Second-order bounds on the dipole moment μ_z of nitrogen trifluoride

Nitrogen trifluoride, NF₃, has three equal bonds from N, spaced evenly about the z axis at the polar angle ∠FNz, one of them in the yz plane. It has N–F = 1.37 Å and ∠FNz = 64°. Ĥ is the Coulomb Hamiltonian of 14 electrons (20 more are frozen) in 10 orbitals: 5a₁² 4e⁴ 5e⁴ 1a₂² 6a₁² of Hartree–Fock (RHF) in cc-pVDZ, and the 3 virtual combinations closest to the STO-3G space. Its rounded integrals define a finite-basis problem, not the continuum one. Energies are in Eh, with totals counted from E(RHF) = −352.552 Eh. The Fock levels are 5a₁ −0.844 (69% on F), 4e −0.738 (98% on F), 5e −0.680 (98% on F), 1a₂ −0.679 (100% on F), 6a₁ −0.555 (52% on N), 6e 0.307 (62% on N) and 7a₁ 0.320 (52% on F). Percentages are uncertified weights of orbitals on sets of like atoms and, below, of vectors in excitations i → a of the RHF determinant (only the largest are listed).

ψ is the lowest of 2510 ¹A′ states (in Cs), and A is the dipole moment μ_z, Σqz over all charges q, about the centre of nuclear charge (in D). Operators are projected on these states. Enclose ⟨A⟩ in ψ with a width quadratic in the error of the trial states φ: Ritz vectors in the Hartree–Fock determinant's Krylov spaces. A sharp floor under the second level may be used. Bounds are rounded outwards. Widths are taken from the printed bounds; other table entries, intermediate steps and diagnostics use unrounded values.

As exceptions, shares of the width and ratios quoted in the text come from the printed numbers. The bound s on the sine of φ's angle to ψ is rounded up.

The one-electron matrix of A has the rounded eigenvalues −0.66 (×2), −0.58 (×2), −0.46 (×2), −0.04, 1.61 (×2), 3.06, and the frozen electrons add 0.09. Filling the unrounded ones from either end with 7 pairs gives A₋ = −6.8 ≤ A ≤ A₊ = 9.6. The second ¹A′ level (70% 6a₁ → 6e), rounded down, is β = 0.352. A verified Cholesky factorization of Ĥ − β plus a rank-one term proves that only ψ lies below it (this step needs the whole matrix, and is not timed below). Let E and a be the means in φ, r = (Ĥ − E)φ, σ = ‖r‖ and f = (A − a)φ. By Temple and Eckart, the sine of φ's angle to ψ is at most s = σ/√(σ² + (β − E)²).

For x ⊥ φ, subtracting [Ĥ, |x⟩⟨φ| − |φ⟩⟨x|] from A leaves ⟨A⟩ unchanged since ψ is an eigenstate (the hypervirial theorem). In φ, the mean becomes a′ = a − 2⟨r, x⟩ and the spread ρ = ‖f − Kx‖, where K is Ĥ − E projected off φ. Splitting ψ along and across φ then puts ⟨A⟩ between a′ ∓ 2sρ + s²(A∓ − a′ ∓ 2σ‖x‖), and solving Kx ≈ f removes the term linear in s.

Krylov 6 has E = −0.0377 and σ = 0.01970, so s = 0.01970/√(0.01970² + 0.3897²) ≈ 0.0505. It has a = −0.5038, ‖f‖ = 1.366 and ⟨r, f⟩ = 0.00317. On f, K has mean 0.79552 and root mean square 0.87907, so the best multiple is x = (0.79552/0.87907²) f = 1.03 f, with ρ = 1.366×√(1 − (0.79552/0.87907)²) ≈ 0.581. With x minimizing ρ among m vectors f, Kf, …:
m | ms | ρ | ‖x‖ | a′ | 2sρ | lower | upper
0 | – | 1.37 | 0 | −0.5038 | 0.138 | −0.66 | −0.34
1 | 49 | 0.581 | 1.41 | −0.5104 | 0.0587 | −0.59 | −0.42
2 | 110 | 0.394 | 1.69 | −0.5121 | 0.0398 | −0.57 | −0.44
4 | 190 | 0.147 | 1.98 | −0.5169 | 0.0148 | −0.548 | −0.476
8 | 310 | 0.0235 | 2.09 | −0.5194 | 0.00238 | −0.538 | −0.490
16 | 490 | 0.000515 | 2.10 | −0.5197 | 5.20×10⁻⁵ | −0.536 | −0.493

At m = 8 the bounds are −0.5194 − 0.00238 − 0.00255×(6.28 + 0.082) and −0.5194 + 0.00238 + 0.00255×(10.12 + 0.082). The two terms in ρ are then 9.9% of the width, against 86% at m = 0. The last x is 47% 6a₁ → 7a₁, 17% 4e → 6e and 16% 5a₁ → 7a₁, and its largest contributions to a′ − a are −0.018 (6a₁ → 7a₁) and −0.0021 (5e → 6e).

Diagonalization gives −0.519848, from which these errors are counted. Each row uses the first m within 15% of its best width, and the last column divides its width by 0.0857, the distance from RHF's −0.4341 to the uncertified true −0.5198 (A₋ or A₊ marks a bound no better than that):
φ | dimension | σ | s | error of a | of the last a′ | width at m = 0 | m used | lower | upper | relative width
RHF | 1 | 0.221 | 0.532 | 0.086 | −0.028 | 7.6 | 2 | −2.9 | 3.0 | 69
Krylov 2 | 2 | 0.0843 | 0.214 | 0.10 | −0.0031 | 2.0 | 8 | −0.84 | −0.03 | 9.5
Krylov 4 | 4 | 0.0365 | 0.0935 | 0.054 | 0.00054 | 0.66 | 8 | −0.58 | −0.42 | 1.9
Krylov 6 | 6 | 0.0197 | 0.0505 | 0.016 | 0.00020 | 0.32 | 8 | −0.538 | −0.490 | 0.56
Krylov 8 | 8 | 0.00697 | 0.0179 | 0.0014 | 5.6×10⁻⁶ | 0.11 | 16 | −0.5219 | −0.5165 | 0.063
Krylov 12 | 12 | 0.000899 | 0.00231 | −0.00014 | −7.1×10⁻⁷ | 0.014 | 16 | −0.519884 | −0.519792 | 0.0011

From Krylov 2 to Krylov 12, s falls 93-fold, the plain width 140-fold and the corrected one 8800-fold. The RHF value, −0.4340774, is first excluded by Krylov 6, and Krylov 12 proves that correlation in this space lowers ⟨A⟩ by 0.085714 to 0.085807 D. ⟨A⟩ is negative, as Krylov 2 is the first to prove. Of the uncertified shift, −0.0857, changes of occupation (chiefly 4e −0.009, 5e −0.022, 6a₁ −0.027, 6e +0.043 and 7a₁ +0.023) supply 0.0332. The other −0.1189 is off-diagonal, A_pq times the density matrix, with its largest terms from 6a₁–7a₁ (2×0.508×(−0.0673) ≈ −0.068), 5e–6e (4×0.313×(−0.0351) ≈ −0.044) and 5a₁–6a₁ (2×1.61×(−0.00642) ≈ −0.021).